A quadrilateral in the magnetic field B = 2

The vertices are (0, 0), (3, 0), (4, 2) and (1, 3). Bound the lowest eigenvalue λ₁ of the continuum (−i∇ − A)², with curl A = B and hard walls.

Bounds, including that on |A|, are rounded outwards (lower ones down, upper ones up). Percentages come from the printed bounds.

The flux is 2×8/2π = 2.55 quanta. Take A = B(−0.6y + 0.8, 0.4x − 0.7).

corner | A/B | squared
(0, 0) | (0.8, −0.7) | 1.13
(3, 0) | (0.8, 0.5) | 0.89
(4, 2) | (−0.4, 0.9) | 0.97
(1, 3) | (−1, −0.3) | 1.09

So |A| ≤ 1.07B, and by the triangle inequality no √λₙ moves faster than 1.07 per unit of B. If the bound so carried for level n exceeds Ritz value n − 1, Lehmann–Goerisch restores tight lower bounds below n. Each step thus spends at least one level. At B = 0, where Lehmann–Goerisch starts the chain from Liu's bound on a higher level, 2.5454 ≤ λ₁ ≤ 2.5455. Each row carries one bound to the next field, checks it against the Ritz value below it, and encloses λ₁ there.

at the old B | new B | carried bound | Ritz | λ₁
λ₁₆ ≥ 32.72 | 0.26 | (√32.72 − 0.2782)² ≥ 29.61 | λ₁₅ ≤ 29.38 | 2.553 to 2.554
λ₁₄ ≥ 28.68 | 0.34 | (√28.68 − 0.0856)² ≥ 27.77 | λ₁₃ ≤ 27.63 | 2.559 to 2.560
λ₁₃ ≥ 27.43 | 0.58 | (√27.43 − 0.2568)² ≥ 24.80 | λ₁₂ ≤ 24.70 | 2.586 to 2.587
λ₁₂ ≥ 24.47 | 0.74 | (√24.47 − 0.1712)² ≥ 22.80 | λ₁₁ ≤ 22.68 | 2.612 to 2.613
λ₁₁ ≥ 22.55 | 0.94 | (√22.55 − 0.214)² ≥ 20.56 | λ₁₀ ≤ 20.37 | 2.654 to 2.655
λ₉ ≥ 20.16 | 1.18 | (√20.16 − 0.2568)² ≥ 17.91 | λ₈ ≤ 17.69 | 2.716 to 2.717
λ₈ ≥ 17.66 | 1.46 | (√17.66 − 0.2996)² ≥ 15.23 | λ₇ ≤ 15.08 | 2.805 to 2.806
λ₇ ≥ 15.06 | 1.64 | (√15.06 − 0.1926)² ≥ 13.60 | λ₆ ≤ 13.51 | 2.871 to 2.872
λ₆ ≥ 13.48 | 1.84 | (√13.48 − 0.214)² ≥ 11.95 | λ₅ ≤ 11.87 | 2.954 to 2.955
λ₅ ≥ 11.85 | 2 | (√11.85 − 0.1712)² ≥ 10.70 | λ₄ ≤ 9.219 | 3.02626 to 3.02628

After 10 steps with 561 quintic functions (1.6 s), 3.02626 ≤ λ₁ ≤ 3.02628, a width of 0.0042% of the magnetic shift, which is about 3.02628 − 2.5454 = 0.48088. Also 5.068 ≤ λ₂ ≤ 5.069 and 7.839 ≤ λ₃ ≤ 7.840. The Landau bound λ₁ ≥ B reaches 66% of λ₁, and the diamagnetic bound, which is the field-free 2.5454, reaches 84%. Uncertified, the field-free state has the position covariance C ≈ [0.301, 0.009; 0.009, 0.222], so its shift B² det C/tr C ≈ 0.510 in the best linear gauge is 1.06 times the true one.